A biaxial molecular magnet of spin 17/2 in a tilted field: bounds from sums of squares

A giant spin has the anisotropy D S_z² + E′(S_x² − S_y²), with D = 1 and E′ = −0.2, so that x is its easy axis and z its hard one. The Zeeman field is (15, 0, 8). On the 18 states of S = 17/2, with [S_x, S_y] = iS_z,
H = −0.2 S_x² + 0.2 S_y² + S_z² − 15 S_x − 8 S_z.
Bound the lowest eigenvalue E.

Bounds are rounded outwards (lower ones down, upper ones up). Gaps and percentages come from the printed numbers, unless stated otherwise.

A coherent state along the unit vector n has ⟨S_x²⟩ = 68 n_x² + 4.25, so ⟨H⟩ = −13.6 n_x² + 13.6 n_y² + 68 n_z² − 127.5 n_x − 68 n_z + 4.25. At n = (√0.9471, 0, 0.23), E ≤ −144.755. At the unrounded minimum the curvatures of ⟨H⟩/S are 21.817 and 33.592, so harmonic fluctuations would lower its −144.7553 by (√33.592 − √21.817)²/4, to −145.0717 (uncertified). With m the projection on the unrounded best n, the states m = 15/2 and 13/2 lie 27.7 and 54.0 above m = 17/2, and |⟨17/2|H|13/2⟩| ≈ 4.29. Mixing m ≥ 13/2 gives E ≤ −145.0947, m ≥ 9/2 gives E ≤ −145.1005 and m ≥ 1/2 gives E ≤ −145.1006.

Berezin–Lieb. H is an integral over coherent-state projectors, which resolve the identity, of a function found by S_x → 9.5 n_x and S_x² → 9.5·10 n_x² − 4.75. So E is at least that function's minimum on the sphere. The function is −19 n_x² + 19 n_y² + 95 n_z² − 142.5 n_x − 76 n_z − 4.75. Adding 92.15 (n² − 1) and completing squares, E ≥ −4.75 − 92.15 − 71.25²/73.15 − 38²/187.15 ≥ −174.016.

Real squares. Adding 1.05 times the Casimir S_x² + S_y² + S_z² = 80.75 gives H + 84.7875 = 0.85 S_x² + 1.25 S_y² + 2.05 S_z² − 15 S_x − 8 S_z. Completing each square, E ≥ −84.7875 − 7.5²/0.85 − 4²/2.05 ≥ −158.769. Equality would need the sharp values S_x ≈ 8.82, S_y = 0 and S_z ≈ 1.95, against ΔS_y ΔS_z ≥ |⟨S_x⟩|/2 ≈ 4.41.

Complex squares are positive too, and bring in the commutators:
A = 0.815 S_x + 0.149 iS_y − 6.7265, A†A = 0.664225 S_x² + 0.022201 S_y² − 10.964195 S_x − 0.121435 S_z + 45.24580225,
B = 2.015 S_z − 1.547 iS_y − 3.9255, B†B = 2.393209 S_y² + 4.060225 S_z² − 3.117205 S_x − 15.819765 S_z + 15.40955025.
With 1.015 times the Casimir,
H + 81.96125 = 0.815 S_x² + 1.215 S_y² + 2.015 S_z² − 15 S_x − 8 S_z = A†A/0.815 + B†B/2.015 + r S_y² − 6.7265²/0.815 − 3.9255²/2.015,
where r = 1.215 − 0.149²/0.815 − 1.547²/2.015 ≈ 6.3×10⁻⁵ > 0. So E ≥ −81.96125 − 6.7265²/0.815 − 3.9255²/2.015 ≥ −145.125.

Diagonalization gives E ≤ −145.100676, which is about 0.345 below the best coherent state's −144.7553. Gaps are shares of that 0.345. The ground state's unrounded moments give ⟨A†A/0.815⟩ ≈ 0.022, ⟨B†B/2.015⟩ ≈ 0.0022 and ⟨r S_y²⟩ ≈ 0.00033. The harmonic estimate is too high by 8.4%. The best sums of squares of polynomials of degree d in the spin give these bounds, beside the (uncertified) moments of their dual solutions. Each row has its own certificate, which isn't printed, so d = 1 can beat the rounded squares above.
d | operators | E ≥ | gap | ⟨S_x²⟩ | ⟨S_y²⟩ | ⟨S_z²⟩ | ⟨S_x⟩ | ⟨S_z⟩ | time
1 | 4 | −145.124607 | 6.9% | 68.40 | 5.38 | 6.97 | 8.26 | 1.95 | 20 ms
2 | 9 | −145.100677 | 0.00029% | 68.43 | 5.30 | 7.02 | 8.26 | 1.95 | 50 ms
exact | – | −145.100677 | – | 68.43 | 5.30 | 7.02 | 8.26 | 1.95 | –

For other spins, with the linear terms multiplied by S/8.5, the energy, that scale and each method's gap are below. The row S = 17/2 uses the figures above, and the others unrounded ones.
S | E ≤ | scale | Berezin–Lieb | real squares | d = 1 | d = 2
2 | −7.226 | 0.0751 | 9860% | 4098% | 32% | ≤0.01%
4 | −31.015 | 0.159 | 8833% | 3986% | 15% | ≤0.01%
17/2 | −145.100 | 0.345 | 8381% | 3962% | 6.9% | 0.00029%
17 | −589.382 | 0.697 | 8182% | 3951% | 3.4% | ≤0.01%
34 | −2375.498 | 1.40 | 8089% | 3950% | 1.7% | ≤0.01%